Bounds on the magnetization curve of the spin-1/2 Heisenberg antiferromagnet on the square-hexagon-dodecagon lattice with centred dodecagons, J = (1, 1, 1, 3/4)

Spins 1/2 sit on the infinite square-hexagon-dodecagon lattice with centred dodecagons. Its 2D cell has 13 sites (A, B1 to B12), and B9(1,−1) is B9 shifted by (1,−1) cells. Each cell's 30 bonds form four symmetry classes:
class 1, J₁ = 1: B1–B3, B2–B9(1,−1), B4–B5, B6–B8(1,−1), B7–B12(0,−1), B10–B11(0,−1) (making dimers)
class 2, J₂ = 1: B1–B5, B2–B6, B3–B4, B7–B10, B8–B9, B11–B12 (making dimers)
class 3, J₃ = 1: B1–B2, B3–B7(1,0), B4–B8(1,0), B5–B11, B6–B10, B9–B12 (making dimers)
class 4, J₄ = 3/4: A–B1, A–B2, A–B3(−1,0), A–B4(−1,0), A–B5, A–B6, A–B7, A–B8, A–B9, A–B10, A–B11, A–B12 (spokes, making twelve-arm stars)
H = Σ J Sᵢ·Sⱼ − h Σ Sᶻᵢ counts each bond once, with ħ = 1. Bound the ground-state energy per site e at every h ≥ 0, and the field h* at which all spins become polarized.

Decimal bounds and ranges are rounded outwards (lower ends down, upper ends up), the cone's coefficient of sin²θ up and its highest h down. Gaps and the trial energy's size come from the rounded bounds.

Let c₁, c₂, c₃, c₄ be the mean of ⟨S·S⟩ over each class, and m that of ⟨Sᶻ⟩, which by site letter is m = (1/13)m(A) + (12/13)m(B). Then e = (6/13)c₁ + (6/13)c₂ + (6/13)c₃ + (9/13)c₄ − hm. A piece with total spin T has Tᶻ ≤ T, so any rising line under its levels, plotted against T, is an operator inequality in Tᶻ. Averaged over the piece's symmetry copies, it holds for these means in any state. S₁, S₂, … are a piece's spins as listed, and a sum of spins shares its letter with its quantum number.

The bond B1–B3 has levels −3/4, 1/4 at T = 0, 1, so c₁ ≥ max[−3/4, 2m(B) − 3/4].
The bond B1–B5 likewise gives c₂ ≥ max[−3/4, 2m(B) − 3/4].
The bond B1–B2 likewise gives c₃ ≥ max[−3/4, 2m(B) − 3/4].
The bond A–B1 likewise gives c₄ ≥ max[−3/4, m(A) + m(B) − 3/4].
(a) On the triangle {A, B1, B5}, T = S₁+S₂+S₃ gives S₁·S₂ + S₁·S₃ + S₂·S₃ = (1/2)T(T+1) − 9/8. Its lowest level for each T is −3/4, 3/4 at T = 1/2, 3/2, and Tᶻ averages to m(A) + 2m(B). So
  c₂ + 2c₄ ≥ max[−3/4, (3/2)m(A) + 3m(B) − 3/2].
(b) On the 5-site piece {B1, B3, A, B2, B5}, K = S₄+S₅, L = S₃+K, M = S₂+L and T = S₁+M give 3S₁·M + S₃·K = (3/2)T(T+1) − (3/2)M(M+1) + (1/2)L(L+1) − (1/2)K(K+1) − 3/2. Its lowest level for each T is −4, −4, 7/2 at T = 1/2, 3/2, 5/2, and Tᶻ averages to m(A) + 4m(B). So
  3c₁ + 3c₂ + 3c₃ + 5c₄ ≥ max[−4, (15/2)m(A) + 30m(B) − 61/4].
(c) On the bow tie {A, B1, B5, B2, B6}, K = S₂+S₃, L = S₄+S₅, M = K+L and T = S₁+M give S₁·M + S₄·S₅ + S₂·S₃ = (1/2)T(T+1) − (1/2)M(M+1) + (1/2)L(L+1) + (1/2)K(K+1) − 15/8. Its lowest level for each T is −3/2, −1, 3/2 at T = 1/2, 3/2, 5/2, and Tᶻ averages to m(A) + 4m(B). So
  2c₂ + 4c₄ ≥ max[−3/2, (1/2)m(A) + 2m(B) − 7/4, (5/2)m(A) + 10m(B) − 19/4].

Minimizing e under these, with c₁ ≤ 1/4, c₂ ≤ 1/4, c₃ ≤ 1/4, c₄ ≤ 1/4, |m(A)| ≤ 1/2 and |m(B)| ≤ 1/2, gives a broken line:
h | optimal c₁, c₂, c₃, c₄ | optimal m(A), m(B) | e ≥
0 to 3/10 | −7/12, −7/12, −7/12, 1/4 | 1/2, 1/12 | −33/52 − (3/26)h
3/10 to 27/49 | −79/164, −79/164, −79/164, 11/164 | 1/2, 11/82 | −1323/2132 − (173/1066)h
27/49 to 297/104 | −43/116, −43/116, −43/116, −77/580 | 57/290, 11/58 | −351/580 − (717/3770)h
297/104 to 27/8 | 1/12, 1/12, 1/12, −7/24 | −1/6, 5/12 | −9/104 − (29/78)h
27/8 to 45/8 | 1/4, 1/4, 1/4, −3/8 | −1/2, 1/2 | 9/104 − (11/26)h
above 45/8 | 1/4, 1/4, 1/4, 1/4 | 1/2, 1/2 | 27/52 − (1/2)h
As e is concave in h, and its slope is at least −1/2, only the corners need proof, each by a positive combination of the inequalities. For example:
  h = 0: e = (1/13)(−c₄) + (2/13)(3c₁ + 3c₂ + 3c₃ + 5c₄) ≥ −1/52 − 8/13 = −33/52
  h = 297/104: e = (6/13)(c₁ − 2m(B)) + (3/26)(c₂ − 2m(B)) + (6/13)(c₃ − 2m(B)) + (9/169)(2c₂ + 4c₄ − 3m(A) − 6m(B)) + (81/1352)(4c₂ + 8c₄ − m(A) − 4m(B)) ≥ −9/26 − 9/104 − 9/26 − 27/169 − 567/2704 = −3105/2704
  h = 45/8: e = (18/13)(−m(B)) + (6/13)(c₁ − 2m(B)) + (3/26)(c₂ − 2m(B)) + (6/13)(c₃ − 2m(B)) + (9/104)(4c₂ + 8c₄ − 5m(A) − 20m(B)) ≥ −9/13 − 9/26 − 9/104 − 9/26 − 171/208 = −477/208

Trial states give upper bounds. In the cone state the spins have azimuth 0° at A, 95° at B1, 260° at B2, 260° at B3, 95° at B4, 260° at B5, 95° at B6, 95° at B7, 265° at B8, 100° at B9, 260° at B10, 95° at B11, 260° at B12, advancing by 355° and 0° per cell along the axes, and one polar angle θ. So e ≤ −0.3567 sin²θ + (27/52) cos²θ − (1/2)h cos θ, which is least at cos θ ≈ 0.2854 h, up to 1.
State 1 has A down and the rest up: c₁ = 1/4, c₂ = 1/4, c₃ = 1/4, c₄ = −1/4 and m = 11/26, so e ≤ 9/52 − (11/26)h.
State 2 has all spins up: c₁ = 1/4, c₂ = 1/4, c₃ = 1/4, c₄ = 1/4 and m = 1/2, so e ≤ 27/52 − (1/2)h.

The pieces are added one at a time below. Gaps are relative to 0.356, the size of the trial energy at h = 0. The last column is what the inequalities allow once e is at most the trial energy, before that is rounded.
h | e ≥ from bonds | with (a) | with (b) | with (c) | e ≤ | gap | m over its saturated value
0 | −1.558 | −1.039 | −0.635 | −0.635 | −0.356 (cone) | 78% | ≤ 0.56
1 | −1.558 | −1.077 | −0.801 | −0.796 | −0.428 (cone) | 103% | ≤ 0.77
2 | −1.558 | −1.116 | −1.002 | −0.986 | −0.673 (state 1) | 88% | 0.03 to 0.90
3 | −1.558 | −1.270 | −1.270 | −1.202 | −1.096 (state 1) | 30% | 0.31 to 0.92
4 | −1.866 | −1.693 | −1.693 | −1.606 | −1.519 (state 1) | 24% | 0.64 to 0.96
5 | −2.289 | −2.116 | −2.116 | −2.029 | −1.980 (state 2) | 14% | 0.78 to 1.00

Above h = 45/8 the lower bound equals the polarized state's energy, so h* ≤ 45/8. The cone is lower than that state up to h = 3.503. Small tilts εu, with u = 9, −1, −1, 1, 1, −1, −1, −1, −1, −1, −1, −1, −1 on A, B1, B2, B3, B4, B5, B6, B7, B8, B9, B10, B11, B12 and reversed with each step along the first axis, do better. As Σ(uᵢ − uⱼ)² is 16, 0, 0 and 1200 by class, they change a cell's energy by ε²/2 times hΣSᵢuᵢ² − ΣJSᵢSⱼ(uᵢ − uⱼ)² = (93/2)h − 229, which is negative for h < 458/93. So 4.924 ≤ h* ≤ 5.625.